Effective mass along ∇x from the ground state's density, in a simple cubic lattice with space group Pa3̄

In the infinite continuum, H = −∇² + (∇²√ρ)/√ρ has ground state √ρ, where

ρ = 1 + 0.6 C₁
C₁ = cos 2x sin 2y sin z + cyclic

For small k along ∇x the lowest band is φ|k|². Bound φ = m/m*, which is also a mean-field condensate's superfluid fraction at this density. “+ cyclic” adds the two images, under x → y → z → x, of all the terms before it in its sum.

Bounds and percentage ranges are rounded outwards (lower limits down, upper ones up). Percentages come from the printed numbers.

For periodic u, the state √ρ exp(iκ(x + u)) has energy κ²J, where J = ⟨ρ|∇(x + u)|²⟩ is a mean over the cell. The best u is exact to order κ², so φ = min J. Subdividing the cell proves 0.16 ≤ ρ ≤ 1.84, so φ ≥ 0.16. By Cauchy–Schwarz, any conserved current also gives a lower bound. A uniform one gives φ ≥ 1/⟨1/ρ⟩ ≥ 0.82, and straight streamlines (Leggett) the mean of each line's harmonic mean, φ ≥ 0.83. At fixed x, ρ averages to 1, so no u(x) improves on φ ≤ 1.

Any u has a residual r = ∇·ρ∇(x + u), and correcting it would lower J by exactly ⟨r (−∇·ρ∇)⁻¹ r⟩. Replacing ρ there by its extremes puts the minimum between J − R/0.16 and J − R/1.84, where R = ⟨r (−∇²)⁻¹ r⟩. These 30 waves are needed, with −∇²f = tf:

wave | t | mean square
f₁ = sin 2x sin 2y sin z | 9 | 1/8
f₂ = cos 2x sin y cos 2z | 9 | 1/8
f₃ = cos x cos 2y sin 2z | 9 | 1/8
f₄ = cos y sin z | 2 | 1/4
f₅ = sin 2x | 4 | 1/2
f₆ = cos 3y sin z | 10 | 1/4
f₇ = cos y sin 3z | 10 | 1/4
f₈ = sin 4x | 16 | 1/2
f₉ = cos 4x cos y sin z | 18 | 1/8
f₁₀ = cos x sin 4y cos z | 18 | 1/8
f₁₁ = sin x sin y sin 4z | 18 | 1/8
f₁₂ = cos 3y sin 3z | 18 | 1/4
f₁₃ = sin 4x cos 2y | 20 | 1/4
f₁₄ = sin 4x cos 2z | 20 | 1/4
f₁₅ = sin 2x cos 4y | 20 | 1/4
f₁₆ = sin 2x cos 4z | 20 | 1/4
f₁₇ = cos 4x cos 3y sin z | 26 | 1/8
f₁₈ = cos 4x cos y sin 3z | 26 | 1/8
f₁₉ = cos 3x sin 4y cos z | 26 | 1/8
f₂₀ = sin 3x sin y sin 4z | 26 | 1/8
f₂₁ = cos x sin 4y cos 3z | 26 | 1/8
f₂₂ = sin x sin 3y sin 4z | 26 | 1/8
f₂₃ = sin 4x cos 4y | 32 | 1/4
f₂₄ = sin 4x cos 4z | 32 | 1/4
f₂₅ = cos 4x cos 3y sin 3z | 34 | 1/8
f₂₆ = cos 3x sin 4y cos 3z | 34 | 1/8
f₂₇ = sin 3x sin 3y sin 4z | 34 | 1/8
f₂₈ = sin 4x cos 4y cos 2z | 36 | 1/8
f₂₉ = sin 4x cos 2y cos 4z | 36 | 1/8
f₃₀ = sin 2x cos 4y cos 4z | 36 | 1/8

∇x·∇C₁ = −2 f₁ + 2 f₂ + f₃. So u = 0 has r = −1.2 f₁ + 1.2 f₂ + 0.6 f₃ and R = 1.2²×(1/8)/9 + 1.2²×(1/8)/9 + 0.6²×(1/8)/9 ≈ 0.04500, giving 0.718 ≤ φ ≤ 0.976, which gains nothing from below. Next vary u in f₁, f₂ and f₃.

−∇·(C₁∇f₁) = −(1/8) f₄ + (5/8) f₆ + (5/8) f₇ + f₈ + (9/8) f₉ + (9/8) f₁₀ − (9/8) f₁₂ − (5/4) f₁₄ − (13/8) f₁₇ − (13/8) f₁₈ − (13/8) f₁₉ − (13/8) f₂₁ − 2 f₂₃ + (17/8) f₂₅ + (17/8) f₂₆ + (9/4) f₂₈
−∇·(C₁∇f₂) = −(1/8) f₄ + (5/8) f₆ + (5/8) f₇ + f₈ − (9/8) f₉ + (9/8) f₁₁ − (9/8) f₁₂ − (5/4) f₁₃ + (13/8) f₁₇ + (13/8) f₁₈ − (13/8) f₂₀ − (13/8) f₂₂ + 2 f₂₄ − (17/8) f₂₅ + (17/8) f₂₇ − (9/4) f₂₉
−∇·(C₁∇f₃) = (1/4) f₅ + (9/8) f₁₀ − (9/8) f₁₁ + (5/4) f₁₅ − (5/4) f₁₆ + (13/8) f₁₉ − (13/8) f₂₀ − (13/8) f₂₁ + (13/8) f₂₂ − (17/8) f₂₆ + (17/8) f₂₇ − (9/4) f₃₀

With coefficients c₁, c₂ and c₃, J = 1 + 0.3 c₁ − 0.3 c₂ − 0.15 c₃ + 1.125 c₁² + 1.125 c₂² + 1.125 c₃². Near its minimum, u = −0.13 f₁ + 0.13 f₂ + 0.07 f₃ has J ≈ 0.9550 and
r = −0.03 f₁ + 0.03 f₂ − 0.03 f₃ − 0.0105 f₅ + 0.1755 f₉ + 0.0405 f₁₀ − 0.0405 f₁₁ + 0.0975 f₁₃ − 0.0975 f₁₄ − 0.0525 f₁₅ + 0.0525 f₁₆ − 0.2535 f₁₇ − 0.2535 f₁₈ − 0.195 f₁₉ + 0.195 f₂₀ − 0.0585 f₂₁ + 0.0585 f₂₂ − 0.156 f₂₃ − 0.156 f₂₄ + 0.3315 f₂₅ + 0.255 f₂₆ − 0.255 f₂₇ + 0.1755 f₂₈ + 0.1755 f₂₉ + 0.0945 f₃₀.
Then R ≈ 0.00312 (its largest parts being 13% from f₂₅, 9.9% from f₁₇ and 9.9% from f₁₈), so 0.935 ≤ φ ≤ 0.954. The best u has the symmetry of ∇x·∇ρ, and all such waves up to a cutoff give:

symmetrized waves in u | J ≤ | φ ≥ | φ ≤ | width/(1 − φ) | time
16 with t ≤ 9 | 0.955 | 0.935 | 0.954 | 39% | 1 ms
38 with t ≤ 17 | 0.955 | 0.935 | 0.954 | 39% | 1 ms
86 with t ≤ 29 | 0.954 | 0.942 | 0.953 | 22% | 2 ms
193 with t ≤ 51 | 0.9514 | 0.9495 | 0.9513 | 3.7% | 14 ms
372 with t ≤ 80 | 0.95107 | 0.95073 | 0.95104 | 0.63% | 11 ms

So 1.05148 ≤ m*/m ≤ 1.05183. Second order in ρ − 1 gives 1 − 0.04500, which is provably too high, by 8.0% to 8.7% of 1 − φ.

Changing the modulation gives:

ρ | second order | certified φ
1 + 0.3 C₁ | 0.9888 | [0.9885, 0.9886]